Proving Temple's hypothesis for ¹Σ⁺, ³Σ⁺ and ³Π in LiHeH⁴⁺ (line with spacings R and 2R, R = 1.25 bohr)

Two electrons move in the continuum around fixed nuclei: H, Li and He lie on a line in that order, with spacings R and 2R, where R = 1.25. In atomic units Ĥ = h₁ + h₂ + 1/r₁₂, with h = −∇²/2 − 1/r_H − 3/r_Li − 2/r_He. Energies omit the nuclear repulsion, 3/1.25 + 6/2.5 + 2/3.75 ≈ 5.333. The point group is C∞v, of whose rotations about the z axis only multiples of 45° are used to sort the states. In each of the sectors ¹Σ⁺ (totally symmetric), ³Σ⁺ and ³Π (transforming like x), the levels are E₀ ≤ E₁ ≤ …, with each multiplet counted once. How much repulsion must a bound on E₁ keep for Temple's inequality to bound E₀?

Bounds are rounded outwards (lower ones and ρ down, upper ones up). Gaps and widths come from the printed numbers, and the gaps are rounded up.

For a normalized ψ of K symmetrized correlated Gaussians, λ = ⟨Ĥ⟩ is an upper bound and r = (Ĥ − λ)ψ is the residual. If λ < ρ ≤ E₁, then (Ĥ − E₀)(Ĥ − ρ) ≥ 0, which gives Temple's E₀ ≥ λ − ‖r‖²/(ρ − λ). Even with half its kinetic energy, h is certified to stay above −12. So with T the electrons' kinetic energy and any s > 0, Ĥ + c ≥ (T + s)/2 for c = 24 + s/2. Dividing the product by Ĥ + c discounts the residual's short wavelengths, and gives the weighted bound E₀ ≥ λ − μ(ρ + c)/(ρ − λ) for a certified μ ≥ 2⟨r|(T + s)⁻¹|r⟩. Both norms are rounded up far enough to cover the rounding of λ.

The states of h below −1.15 are counted by the eigenvalues above 1 of its Birman–Schwinger kernel. Expanding that in 1518 Sturmians, with a bound on the rest, shows that eigenvalue number 19 is at most 0.957, so there are only 18: 8×σ + 4×π + δ. Gaussian orbitals |i⟩ approximate those, and 2×π + 5×σ more, marked °, allow for correlation. Bounds on their residuals prove h ≥ Σ eᵢ|i⟩⟨i| − 1.15(1 − P), where P projects on all 27. These are the main ones used below, with their radius about the centre of charge, their mean inverse distance from each kind of centre (which shows where they sit) and their e:

orbital | √⟨r²⟩ | ⟨1/r_H⟩ | ⟨1/r_Li⟩ | ⟨1/r_He⟩ | e
1σ | 0.865 | 0.82 | 3.00 | 0.40 | −6.107
2σ | 1.90 | 0.30 | 0.45 | 1.89 | −3.517
3σ | 1.90 | 1.37 | 0.92 | 0.38 | −2.859
1π | 1.65 | 0.60 | 0.85 | 0.39 | −2.451
4σ | 1.8 | 0.47 | 0.87 | 0.67 | −2.352
2π | 2.4 | 0.40 | 0.47 | 0.57 | −1.764
5σ | 2.7 | 0.49 | 0.48 | 0.47 | −1.633
7σ | 3.6 | 0.53 | 0.47 | 0.27 | −1.363
3π | 3.2 | 0.42 | 0.47 | 0.30 | −1.358
4π | 3.1 | 0.37 | 0.38 | 0.41 | −1.203
5π° | 2.3 | 0.54 | 0.72 | 0.58 | −0.845
9σ° | 2.5 | 0.53 | 0.60 | 0.67 | −0.766
10σ° | 2.3 | 0.78 | 1.15 | 0.70 | −0.433
6π° | 2.2 | 0.58 | 1.29 | 0.39 | −0.399

Without repulsion a configuration has its bare energy, the sum of its e. A state with an electron outside P is only known to lie above −6.107 − 1.15 = −7.257, a ceiling on every bound from these orbitals. Bazley's projection restores part of the repulsion: by Cauchy–Schwarz, 1/r₁₂ is at least the operator that is (Q r₁₂ Q)⁻¹ on a set Q of configurations and 0 elsewhere, so that replacement lowers every level. A bound is set either by an eigenvalue of the matrix inside Q or by something left outside. Q starts from the lowest two configurations. Each later step adds the lowest one outside if that holds the bound down, and otherwise the one that gains most at that step. The first few give a certificate: with their bare energies D on a diagonal and a rounded matrix M ≥ Q r₁₂ Q, completing squares in D + M⁻¹ − x leaves as many negative ones as there are eigenvalues below x. That is done with the exact M⁻¹ and shown rounded, without terms under 0.0005, and rounding M and x can leave it a little below the table's row for the same configurations. The conclusions use each table's last row, and not these short certificates. Each table also shows how far below λ the two bounds on E₀ fall with that ρ, rounded up.

¹Σ⁺ has 13·14/2 (σ⊗σ) + 6·7/2 (π⊗π) + 1·2/2 (δ⊗δ) = 113 configurations. With K = 256 (50 s), λ = −10.4925012, ‖r‖² = 0.305, s = 5, c = 26.5 and μ = 1.11×10⁻⁶.

added to Q | its bare energy | ρ set by | ρ | ρ − λ | Temple gap | weighted gap
nothing |  | 1σ 2σ | −9.624 | 0.8685012 | 0.352 | 0.0000216
(1σ)² | −6.107 − 6.107 = −12.214 | 1σ 2σ | −9.624 | 0.8685012 | 0.352 | 0.0000216
1σ 2σ | −6.107 − 3.517 = −9.624 | Q's matrix | −9.217 | 1.2755012 | 0.240 | 0.0000151
1σ 4σ | −6.107 − 2.352 = −8.459 | Q's matrix | −9.210 | 1.2825012 | 0.238 | 0.0000150
1σ 5σ | −6.107 − 1.633 = −7.740 | Q's matrix | −9.205 | 1.2875012 | 0.237 | 0.0000150
1σ 9σ° | −6.107 − 0.766 = −6.873 | Q's matrix | −9.203 | 1.2895012 | 0.237 | 0.0000149
2σ 3σ | −3.517 − 2.859 = −6.376 | Q's matrix | −9.200 | 1.2925012 | 0.236 | 0.0000149
all 113 |  | Q's matrix | −9.192 | 1.3005012 | 0.235 | 0.0000148

Dropping the repulsion already gives ρ > λ. For the first three, with x = −9.211:

rows of M | rows of M⁻¹, to four decimals | diagonal of D + M⁻¹ − x
0.731  −0.057  −0.205 | 1.4199  0.0553  0.1697 | −1.5831
−0.057  2.464  −0.326 | 0.0553  0.4178  0.0810 | 0.0048
−0.205  −0.326  1.821 | 0.1697  0.0810  0.5828 | 1.3348

The quadratic form is about −1.583(v₁ − 0.035v₂ − 0.107v₃)² + 1.353(v₃ + 0.064v₂)² + 0.0012v₂². Outside Q nothing is below 1σ 3σ at −8.966, so E₁ ≥ −9.211, against the table's −9.210.

³Σ⁺ has 13·12/2 (σ⊗σ) + 6·5/2 (π⊗π) = 93 configurations. With K = 256 (44 s), λ = −9.1945746, ‖r‖² = 0.258, s = 5, c = 26.5 and μ = 1.96×10⁻⁶.

added to Q | its bare energy | ρ set by | ρ | ρ − λ | Temple gap | weighted gap
nothing |  | 1σ 3σ | −8.966 | 0.2285746 | 1.13 | 0.0001504
1σ 2σ | −6.107 − 3.517 = −9.624 | 1σ 3σ | −8.966 | 0.2285746 | 1.13 | 0.0001504
1σ 3σ | −6.107 − 2.859 = −8.966 | 1σ 4σ | −8.459 | 0.7355746 | 0.351 | 0.0000481
1σ 4σ | −6.107 − 2.352 = −8.459 | Q's matrix | −8.307 | 0.8875746 | 0.291 | 0.0000402
1σ 7σ | −6.107 − 1.363 = −7.470 | Q's matrix | −8.294 | 0.9005746 | 0.287 | 0.0000397
1σ 10σ° | −6.107 − 0.433 = −6.540 | Q's matrix | −8.282 | 0.9125746 | 0.283 | 0.0000392
3σ 4σ | −2.859 − 2.352 = −5.211 | Q's matrix | −8.276 | 0.9185746 | 0.281 | 0.0000389
all 93 |  | Q's matrix | −8.245 | 0.9495746 | 0.272 | 0.0000377

Dropping the repulsion already gives ρ > λ. For the first three, with x = −8.308:

rows of M | rows of M⁻¹, to four decimals | diagonal of D + M⁻¹ − x
2.476  −0.207  −0.307 | 0.4170  0.0554  0.0682 | −0.8990
−0.207  1.543  0.013 | 0.0554  0.6555  0.0045 | −0.0025
−0.307  0.013  1.867 | 0.0682  0.0045  0.5468 | 0.3958

The quadratic form is about −0.899(v₁ − 0.062v₂ − 0.076v₃)² + 0.401(v₃ + 0.022v₂)² + 0.0007v₂². Outside Q nothing is below 1σ 5σ at −7.740, so E₁ ≥ −8.308, against the table's −8.307.

³Π has 13·6 (σ⊗π) + 6·1 (π⊗δ) = 84 configurations. With K = 256 (71 s), λ = −7.862314, ‖r‖² = 0.423, s = 5, c = 26.5 and μ = 1.99×10⁻⁵. This ψ also reaches ³Φ, which Bazley's bound puts above −7.257.

added to Q | its bare energy | ρ set by | ρ | ρ − λ | Temple gap | weighted gap
nothing |  | 1σ 2π | −7.871 | −0.008686 | no bound | no bound
1σ 1π | −6.107 − 2.451 = −8.558 | 1σ 2π | −7.871 | −0.008686 | no bound | no bound
1σ 2π | −6.107 − 1.764 = −7.871 | Q's matrix | −7.466 | 0.396314 | 1.07 | 0.000956
1σ 5π° | −6.107 − 0.845 = −6.952 | 1σ 3π | −7.465 | 0.397314 | 1.07 | 0.000954
1σ 3π | −6.107 − 1.358 = −7.465 | Q's matrix | −7.452 | 0.410314 | 1.04 | 0.000924
1σ 4π | −6.107 − 1.203 = −7.310 | Q's matrix | −7.450 | 0.412314 | 1.03 | 0.000920
1σ 6π° | −6.107 − 0.399 = −6.506 | Q's matrix | −7.448 | 0.414314 | 1.03 | 0.000916
all 84 |  | Q's matrix | −7.441 | 0.421314 | 1.01 | 0.000901

In this order it takes two configurations to lift ρ above λ. For the first three, with x = −7.453:

rows of M | rows of M⁻¹, to four decimals | diagonal of D + M⁻¹ − x
1.590  −0.239  −0.069 | 0.6408  0.0684  0.0378 | −0.4642
−0.239  2.552  −0.565 | 0.0684  0.4228  0.1111 | 0.0048
−0.069  −0.565  2.193 | 0.0378  0.1111  0.4858 | 0.9868

The quadratic form is about 0.987(v₃ + 0.038v₁ + 0.113v₂)² − 0.466(v₁ − 0.138v₂)² + 0.0012v₂². Outside Q nothing is below 1σ 3π at −7.465, so E₁ ≥ −7.465.

Below, E₀ is enclosed by λ and the smallest gap. Separate Ritz calculations bound E₁ from above. The width of E₀'s enclosure is given relative to the ionization energy (the ion's ground energy, from a separate trial function, less this level's upper bound: −6.105 + 10.492 = 4.387 for ¹Σ⁺, −6.105 + 9.194 = 3.089 for ³Σ⁺, −6.105 + 7.862 = 1.757 for ³Π).

sector | leading configurations of E₀ → E₁ (uncertified) | E₀ | width | E₁ | E₁ − E₀
¹Σ⁺ | (1σ)² (96%) → 1σ 2σ (98%) | [−10.4925160, −10.4925012] | 0.00034% | [−9.192, −9.185] | [1.300, 1.308]
³Σ⁺ | 1σ 2σ (99%) → 1σ 3σ (97%) | [−9.1946123, −9.1945746] | 0.0012% | [−8.245, −8.225] | [0.949, 0.970]
³Π | 1σ 1π (93%) → 1σ 2π (94%) | [−7.863215, −7.862314] | 0.051% | [−7.441, −7.416] | [0.421, 0.448]

The second Ritz value of ψ's Gaussians, −9.181 in ¹Σ⁺ and −8.222 in ³Σ⁺, is above E₁ and would be a false ρ. The lowest triplet is ³Σ⁺, as the same methods give ³Π ≥ −7.863215 and at least −7.257 in every other sector.